Is the CCSD density matrix that of any state? Hydrazoic acid (HNNN) with N2–N3 at 1.6 Å, (8e, 7o)

The model geometry is planar Cs, with these bond lengths in Å: N1–N2 1.23; N2–N3 1.13; N1–H 0.99. Angles: N1–N2–N3 180°, H–N1–N2 116°. From there N2–N3 is set to 1.6 Å, the pieces moving rigidly. H is the Coulomb Hamiltonian of 8 electrons in the 7 natural orbitals of a ¹A′ CASSCF/STO-3G solution, with 7 inner orbitals (7 a′) kept full. This finite model is defined by its integrals in double precision, and its lower bounds say nothing about the continuum.

Orbitals (Cs labels; main atomic weights):
1 (a″): π(N–N); N2 2p 59%, N1 2p 32%
2 (a′): σ(N2–N3); N2 2p 34%, N3 2p 33%, N2 2s 26%
3 (a″): nonbonding π; N3 2p 70%, N1 2p 29%
4 (a′): in-plane π(N2–N3); N3 2p 47%, N2 2p 44%
5 (a′): in-plane π*(N2–N3); N3 2p 53%, N2 2p 39%
6 (a″): π*(N–N); N2 2p 40%, N1 2p 39%
7 (a′): σ*(N2–N3); N3 2p 66%, N2 2s 18%

The determinant Φ with occupations |2222000⟩ lies at −161.4504 hartree. E is H's lowest singlet eigenvalue, in millihartree (mEh) from there, and −E will be called the correlation energy. Which positivity conditions do the CCSD moments break, and does that take the CCSD energy below E?

Energy bounds are rounded outwards (lower ones down, upper ones up), and the Hartree–Fock, MP2, CCSD and CCSD(T) energies towards E. The bounds' gaps, and the percentages that follow, come from the printed numbers.

⟨H⟩ is linear in the one- and two-electron density matrices (the moments), so its minimum under conditions that every state obeys is a lower bound, here certified in interval arithmetic. The minimizing moments are called the optimum. With annihilators a, occupations n = a†a and their total N, ⟨B†B⟩ ≥ 0 for any linear combination B of monomials aa (D), a†a† (Q) or a†a (G). For aaa (T1) or a†aa (T2), the three-electron terms cancel in ⟨B†B + BB†⟩ ≥ 0. The moments are spin-invariant, and obey the sum rules ⟨X(N − 8)⟩ = ⟨XS_z⟩ = 0 for X = 1 or a†a.

Full CI (254 ¹A′ functions) gives a state Ψ with the leading weights |2222000⟩ 0.733, |2220200⟩ 0.087, |2202020⟩ 0.038, |2211110⟩ 0.035, |2121101⟩ 0.015, |0222020⟩ 0.013. Ψ proves E ≤ −262.19 and is numerically exact, so a lower bound's gap to that is its own slack. MP2, CCSD (iterated from the CISD amplitudes) and CCSD(T) are floating-point values for the same H, on the restricted Hartree–Fock solution that Φ relaxes to. Its HOMO–LUMO gap is 0.46 hartree. In mEh from Φ, it lies at −53.13, MP2 at −175.18, CCSD at −245.60 and CCSD(T) at −263.54. Counted from Hartree–Fock, as is usual, the correlation energy would be only 209.06 mEh, and the shares of −E below would be 1.3 times as large.

The CCSD moments are symmetrized matrix elements between its left (Λ) and right states. They obey the sum rules and give its energy, but since the two states differ, squares need not be positive. Like the optima, they are uncertified. In this selection, n with no arrow counts both spins, and S is an orbital's spin.
rounded mean of | Ψ | CCSD | DQG+T1+T2 | DQG
n₁ | 1.942 | 1.938 | 1.936 | 1.912
n₂ | 1.929 | 1.950 | 1.928 | 1.921
n₃ | 1.817 | 1.904 | 1.779 | 1.732
n₄ | 1.708 | 1.767 | 1.699 | 1.683
n₅ | 0.297 | 0.237 | 0.320 | 0.412
n₆ | 0.231 | 0.148 | 0.258 | 0.237
n₇ | 0.077 | 0.055 | 0.080 | 0.104
a†₅↑a†₅↓a₄↓a₄↑ | −0.293 | −0.273 | −0.284 | −0.285
a†₆↑a†₆↓a₃↓a₃↑ | −0.198 | −0.133 | −0.195 | −0.194
a†₆↑a†₆↓a₁↓a₁↑ | −0.113 | −0.133 | −0.110 | −0.144
S₅·S₆ | −0.029 | −0.024 | −0.033 | −0.042
S₃·S₄ | −0.024 | −0.019 | −0.027 | −0.063

An eigenvalue is the least value of a condition's mean square over B with coefficients of norm 1. For the CCSD moments:
condition | eigenvalue | its operator B
D | −0.0026 | 0.75 a₅↓a₅↑ − 0.58 a₆↓a₆↑ + 0.23 a₄↓a₄↑ − 0.14 a₇↓a₇↑ + …
Q | −0.0056 | 0.81 a†₃↑a†₃↓ − 0.32 a†₄↑a†₄↓ − 0.27 a†₁↑a†₃↓ + 0.27 a†₁↓a†₃↑ + 0.22 a†₁↑a†₁↓ + …
G | −0.0076 | 0.54 a†₃↑a₆↑ + 0.54 a†₃↓a₆↓ − 0.36 a†₄↑a₅↑ − 0.36 a†₄↓a₅↓ − 0.24 a†₁↑a₆↑ + …
T1 | −0.0054 | 0.85 a₆↓a₆↑a₁↑ + 0.40 a₆↓a₆↑a₃↑ + 0.17 a₅↓a₅↑a₃↑ − 0.14 a₅↓a₅↑a₁↑ − 0.12 a₆↑a₅↓a₄↑ + …
T2 | −0.015 | 0.40 n₅↑a₄↑ − 0.31 a†₃↑a₆↑a₄↑ + 0.28 n₅↓a₄↑ − 0.27 a†₃↓a₆↓a₄↑ − 0.26 a†₄↓a₅↓a₅↑ + …

CCSD violates D, for example on orbitals 2 [σ(N2–N3)], 4 [in-plane π(N2–N3)], 5 [in-plane π*(N2–N3)] and 7 [σ*(N2–N3)]. Take B₁ = a₄↑a₂↑ and B₂ = a₇↑a₅↑.
rounded mean of | Ψ | CCSD
B₁†B₁ = n₂↑n₄↑ | 0.8283 | 0.8594
B₂†B₂ = n₅↑n₇↑ | 0.0105 | 0.0008
B₁†B₂ = a†₂↑a†₄↑a₇↑a₅↑ | −0.0316 | −0.0352
In the last column the cross term's size exceeds the Cauchy–Schwarz limit √(0.8594×0.0008) = 0.0262. For B = B₁ + 18B₂, ⟨B†B⟩ = 0.8594 + 324×0.0008 − 36×0.0352 = −0.1486, against 3.0927 in Ψ.

CCSD violates Q, for example on orbitals 3 [nonbonding π], 4 [in-plane π(N2–N3)] and 6 [π*(N–N)]. Take B₁ = a†₆↑a†₆↓, B₂ = a†₄↑a†₄↓ and B₃ = a†₃↑a†₃↓.
rounded mean of | Ψ | CCSD
B₁†B₁ = (1−n₆↑)(1−n₆↓) = 1 − n₆↑ − n₆↓ + n₆↑n₆↓ | 0.8488 | 0.8938
B₂†B₂ = (1−n₄↑)(1−n₄↓) = 1 − n₄↑ − n₄↓ + n₄↑n₄↓ | 0.1117 | 0.0869
B₃†B₃ = (1−n₃↑)(1−n₃↓) = 1 − n₃↑ − n₃↓ + n₃↑n₃↓ | 0.0592 | 0.0192
B₁†B₂ = a₆↓a₆↑a†₄↑a†₄↓ = a†₄↑a†₄↓a₆↓a₆↑ | −0.0171 | −0.0179
B₁†B₃ = a₆↓a₆↑a†₃↑a†₃↓ = a†₃↑a†₃↓a₆↓a₆↑ | −0.1976 | −0.1326
B₂†B₃ = a₄↓a₄↑a†₃↑a†₃↓ = a†₃↑a†₃↓a₄↓a₄↑ | 0.0176 | 0.0170
For B = B₁ − B₂ + 6B₃, the last column gives ⟨B†B⟩ = 0.8938 + 0.0869 + 36×0.0192 + 2×0.0179 − 12×0.1326 − 12×0.0170 = −0.0875, against 0.5435 in Ψ.

CCSD violates G, for example on orbitals 2 [σ(N2–N3)], 4 [in-plane π(N2–N3)], 5 [in-plane π*(N2–N3)] and 7 [σ*(N2–N3)]. Take B₁ = a†₇↑a₄↓ and B₂ = a†₂↑a₅↓.
rounded mean of | Ψ | CCSD
B₁†B₁ = n₄↓(1−n₇↑) = n₄↓ − n₄↓n₇↑ | 0.8316 | 0.8619
B₂†B₂ = (1−n₂↑)n₅↓ = n₅↓ − n₂↑n₅↓ | 0.0153 | 0.0058
B₁†B₂ = a†₄↓a₇↑a†₂↑a₅↓ = a†₂↑a†₄↓a₇↑a₅↓ | −0.0802 | −0.0743
In the last column the cross term's size exceeds the Cauchy–Schwarz limit √(0.8619×0.0058) = 0.0707. For B = B₁ + 10B₂, ⟨B†B⟩ = 0.8619 + 100×0.0058 − 20×0.0743 = −0.0441, against 0.7576 in Ψ.

CCSD violates T1, for example on orbitals 1 [π(N–N)], 3 [nonbonding π] and 6 [π*(N–N)]. Take B₁ = a₃↓a₃↑a₁↑, B₂ = a₆↓a₆↑a₃↑ and B₃ = a₆↓a₆↑a₁↑ (braces are anticommutators).
rounded mean of | Ψ | CCSD
{B₁†, B₁} = n₁↑n₃↑n₃↓ + (1−n₁↑)(1−n₃↑)(1−n₃↓) = 1 − n₁↑ − n₃↑ − n₃↓ + n₁↑n₃↑ + n₁↑n₃↓ + n₃↑n₃↓ | 0.8523 | 0.8964
{B₂†, B₂} = n₃↑n₆↑n₆↓ + (1−n₃↑)(1−n₆↑)(1−n₆↓) | 0.0250 | 0.0280
{B₃†, B₃} = n₁↑n₆↑n₆↓ + (1−n₁↑)(1−n₆↑)(1−n₆↓) | 0.0605 | 0.0204
{B₁†, B₂} = −[n₃↑ + (1−n₃↑)]a†₁↑a†₃↓a₆↓a₆↑ = −a†₁↑a†₃↓a₆↓a₆↑ | 0.0498 | 0.0486
{B₁†, B₃} = [n₁↑ + (1−n₁↑)]a†₃↑a†₃↓a₆↓a₆↑ = a†₃↑a†₃↓a₆↓a₆↑ | −0.1976 | −0.1326
{B₂†, B₃} = [n₆↑n₆↓ − (1−n₆↑)(1−n₆↓)]a†₃↑a₁↑ = −(1 − n₆↑ − n₆↓)a†₃↑a₁↑ | −0.0184 | −0.0185
For B = B₁ + 2B₂ + 6B₃, the last column gives ⟨B†B + BB†⟩ = 0.8964 + 4×0.0280 + 36×0.0204 + 4×0.0486 − 12×0.1326 − 24×0.0185 = −0.0980, against 0.5167 in Ψ.

CCSD violates T2, for example on orbitals 1 [π(N–N)], 3 [nonbonding π], 4 [in-plane π(N2–N3)], 5 [in-plane π*(N2–N3)] and 6 [π*(N–N)]. Take B₁ = a†₆↓a₃↑a₁↑, B₂ = a†₅↓a₄↑a₁↑ and B₃ = a†₃↓a₆↑a₁↑.
rounded mean of | Ψ | CCSD
{B₁†, B₁} = n₁↑n₃↑(1−n₆↓) + (1−n₁↑)(1−n₃↑)n₆↓ = n₆↓ + n₁↑n₃↑ − n₁↑n₆↓ − n₃↑n₆↓ | 0.8518 | 0.8939
{B₂†, B₂} = n₁↑n₄↑(1−n₅↓) + (1−n₁↑)(1−n₄↑)n₅↓ | 0.8088 | 0.8296
{B₃†, B₃} = n₁↑(1−n₃↓)n₆↑ + (1−n₁↑)n₃↓(1−n₆↑) | 0.0635 | 0.0213
{B₁†, B₂} = −[n₁↑ + (1−n₁↑)]a†₃↑a†₅↓a₆↓a₄↑ = −a†₃↑a†₅↓a₆↓a₄↑ | 0.0364 | 0.0230
{B₁†, B₃} = −[n₁↑ + (1−n₁↑)]a†₃↑a†₃↓a₆↓a₆↑ = −a†₃↑a†₃↓a₆↓a₆↑ | 0.1976 | 0.1326
{B₂†, B₃} = −[n₁↑ + (1−n₁↑)]a†₃↓a†₄↑a₆↑a₅↓ = −a†₃↓a†₄↑a₆↑a₅↓ | 0.0709 | 0.0528
For B = 2B₁ + B₂ − 13B₃, the last column gives ⟨B†B + BB†⟩ = 4×0.8939 + 0.8296 + 169×0.0213 + 4×0.0230 − 52×0.1326 − 26×0.0528 = −0.1711, against 2.9745 in Ψ.

The lower bounds L are:
conditions | L | gap over −E | seconds
DQ | −1684.31 | 542% | 0.06
DQG | −296.50 | 13% | 0.08
DQG+T1 | −283.70 | 8.2% | 0.2
DQG+T1+T2 | −268.01 | 2.2% | 1.5
Each comes with an identity ⟨H⟩ − L = a sum of squares, which holds for any moments that obey the sum rules. Split by condition, the certificates found give, in mEh:
certificate | moments | D | Q | G | T1 | T2 | rounding | ⟨H⟩ − L
DQ | Ψ | 317.44 | 1104.67 | – | – | – | 0.01 | 1422.12
DQ | CCSD | 319.34 | 1119.37 | – | – | – | 0.00 | 1438.71
DQG | Ψ | 1.88 | 8.30 | 24.13 | – | – | 0.00 | 34.31
DQG | CCSD | 2.79 | 8.69 | 39.42 | – | – | 0.00 | 50.90
DQG+T1 | Ψ | 0.00 | 2.48 | 11.49 | 7.54 | – | 0.00 | 21.51
DQG+T1 | CCSD | 0.00 | 2.53 | 26.88 | 8.70 | – | −0.01 | 38.10
DQG+T1+T2 | Ψ | 0.00 | 0.17 | 0.89 | 0.10 | 4.64 | 0.02 | 5.82
DQG+T1+T2 | CCSD | 0.00 | 0.11 | 6.13 | 0.62 | 15.54 | 0.01 | 22.41

CCSD is at least 16.59 mEh above E (about 6.3% of −E), although no state has its moments. CCSD(T) lies within the last pair of printed bounds, which do not say on which side of E it is. MP2 is at least 87.01 mEh above E (about 33% of −E).